Gap of a valence-bond solid of spins 3/2, 1 and 2

An infinite chain repeats the sites A, B, C, D, of spins 3/2, 1, 3/2, 2. H = Σhᵢ has 2P(5/2) on AB, 2P(5/2) on BC, P(5/2) + P(7/2) on CD and 3P(5/2) + 3P(7/2) on DA, where P(J) projects two neighbours on total spin J. Bound the bulk gap Δ.

All bounds are rounded outwards (lower ones down, upper ones up). The percentage width comes from the printed bounds, as does the percentage after “at least”, which is rounded down.

The ground state Ω has n = 1, 1, 2, 2 spin-½ singlets on AB, BC, CD, DA, which caps J at 3/2, 3/2, 3/2, 3/2, and is unique by the AKLT argument. With x = Sᵢ·Sᵢ₊₁:
AB, BC: J = 1/2, 3/2, 5/2 has x = −5/2, −1, 3/2, so h = (2x + 5)(x + 1)/10
CD: J = 1/2, 3/2, 5/2, 7/2 has x = −9/2, −3, −1/2, 3, so h = −(2x + 9)(x + 3)(x − 4)/90
DA: J = 1/2, 3/2, 5/2, 7/2 has x = −9/2, −3, −1/2, 3, so h = −(2x + 9)(x + 3)(x − 4)/30

Upper bounds. The single mode ΣuᵢSᵢᶻΩ is orthogonal to Ω. Sᵢᶻ raises a bond's total spin J by at most 1, so the bond costs K|uᵢ − uᵢ₊₁|², with K the product of the top J's probability, the mean squared matrix element and the first penalty. Correlations are ⟨SᵢᶻSⱼᶻ⟩ = (Sᵢ+1)(Sⱼ+1)/3 times −n/(n+2) for each bond between.
bond | J: probability | squared element | K | −n/(n+2)
AB | 1/2: 4/9, 3/2: 5/9 | 3/2 → 5/2: 3/10 | 1/3 | −1/3
BC | 1/2: 4/9, 3/2: 5/9 | 3/2 → 5/2: 3/10 | 1/3 | −1/3
CD | 1/2: 1/2, 3/2: 1/2 | 3/2 → 5/2: 7/10 | 7/20 | −1/2
DA | 1/2: 1/2, 3/2: 1/2 | 3/2 → 5/2: 7/10 | 21/20 | −1/2
For uᵢ = (−1)ⁱ a cell has energy 124/15 and squared norm 120/7, so Δ ≤ 217/450. Multiplying uᵢ by 0, 1, 3, 2 on A, B, C, D changes these to 1117/60 and 6429/140, so Δ ≤ 0.406. Optimizing a plane wave that alters Ω's matrix-product tensors on 1, 2, 3, 4 sites (15, 51, 180, 704 parameters, 2 s) gives Δ ≤ 0.373, 0.3396, 0.3371, 0.3366 at a phase per cell of 0. On 3 sites, waves with Sᶻ = 0, 1, 2 give 0.3371, 0.3371, 0.854.

On three sites the penalized spins of the two bonds overlap by 6j symbols. The lowest sectors of h₁ + h₂ with several states in which both bonds can be penalized:
sites | total spin | bond spins | overlaps | least nonzero level
ABC | 1 | 5/2 × 5/2 | [[1/10]] | 9/5
ABC | 2 | 5/2 × 5/2 | [[3/10]] | 7/5
ABC | 3 | 5/2 × 5/2 | [[3/5]] | 4/5
BCD | 3/2 | 5/2 × 5/2 | [[3/10]] | 50E² − 150E + 91 = 0, E = (15 − √43)/10
BCD | 5/2 | 5/2 × 5/2,7/2 | [[6√14/35,1/√35]] | (E − 1)(25E² − 75E + 28) = 0, E = (15 − √113)/10
BCD | 7/2 | 5/2 × 5/2,7/2 | [[3√105/35,2√70/35]] | 1
CDA | 1 | 5/2 × 5/2 | [[3/10]] | 100E² − 400E + 273 = 0, E = (20 − √127)/10
CDA | 2 | 5/2,7/2 × 5/2,7/2 | [[47/70,4√3/35], [4√3/35,1/35]] | 2500E⁴ − 20000E³ + 51025E² − 44100E + 10584 = 0, E = 0.3914
CDA | 3 | 5/2,7/2 × 5/2,7/2 | [[23/35,6√10/35], [6√10/35,1/7]] | (E − 4)(25E² − 100E + 72) = 0, E = (10 − 2√7)/5
DAB | 3/2 | 5/2 × 5/2 | [[3/10]] | 50E² − 250E + 273 = 0, E = (25 − √79)/10
DAB | 5/2 | 5/2,7/2 × 5/2 | [[6√14/35], [1/√35]] | 4/5
DAB | 7/2 | 5/2,7/2 × 5/2 | [[3√105/35], [2√70/35]] | 3
Over all sectors, listed or not, the nonzero levels are at least 4/5 on ABC and DAB; 0.4369 on BCD; 0.3913 on CDA. As H² ≥ Σ(hᵢ + hᵢ₊₁)² − Σhᵢ², and h² is at most its largest weight times h, H² ≥ γH holds with γ, set by DA, equal to 0.3913 + 4/5 − 3, which is not positive.

Lower bounds. Let εₘ be the least nonzero level of m consecutive terms with open ends. Terms more than 1 apart commute, so their products are ≥ 0, and ‖h‖ ≤ 3. Squaring the block and adding its translates, as Knabe did, then gives Δ ≥ (mεₘ − 3)/(m − 1), which no length below makes positive. Gosset and Mozgunov's weights j(m + 1 − j) on the terms give (28/27)(ε₆ − 9/28) at m = 6. More flexibly, a semidefinite program makes Σᵢⱼhᵢhⱼ/(m − |i − j|) − γΣhᵢ/m + Y⊗1 − 1⊗Y ≥ 0 on the block, where Y acts on the excited states of m − 1 terms, within each total spin. Over all translates Y cancels and only distant products are missing, so H² ≥ γH and Δ ≥ γ.
m | largest matrix | εₘ ≥ | its total spin and sites | Gosset–Mozgunov | unknowns in Y | γ | seconds
2 | 4 | 0.3913 | 2, CDA | none | 6 | fails (≈ −0.58) | 0.03
3 | 10 | 0.3533 | 2, BCDA | none | 61 | 0.217 | 0.1
4 | 36 | 0.3545 | 1/2, ABCDA | none | 616 | 0.321 | 0.5
5 | 128 | 0.3545 | 5/2, DABCDA | none | 7183 | 0.3341 | 70
6 | 451 | 0.3503 | 2, CDABCDA | 0.0299 | – | not run | 1

What mattered at m = 4. Each version of that inequality is limited by a worst block state (uncertified), whose products at distance 0, 1, … add up to about the best γ, in units of its energy. With Y = 0 it has 11, 57, 20, 12% of its energy on successive terms, whereas Y forces equal shares, on average over where the block starts.
version | % of its energy in the leading parts of h | products by distance | γ
Y = 0 | CD(5/2): 56, DA(5/2): 19, AB(5/2): 12, BC(5/2): 11, the rest: 2 | 1.6209, −1.7608, 0.1912, 0.0039 | 0.0551
no products beyond distance 1 | CD(5/2): 46, AB(5/2): 19, DA(5/2): 18, BC(5/2): 15, the rest: 2 | 1.713, −1.725 | none
full | CD(5/2): 62, BC(5/2): 13, DA(5/2): 13, AB(5/2): 11, the rest: 1 | 1.513, −1.337, 0.140, 0.005 | 0.321

So 0.3341 ≤ Δ ≤ 0.3366, a width of 0.74% of the upper bound. The bound from the best explicit u above is too high by at least 20%.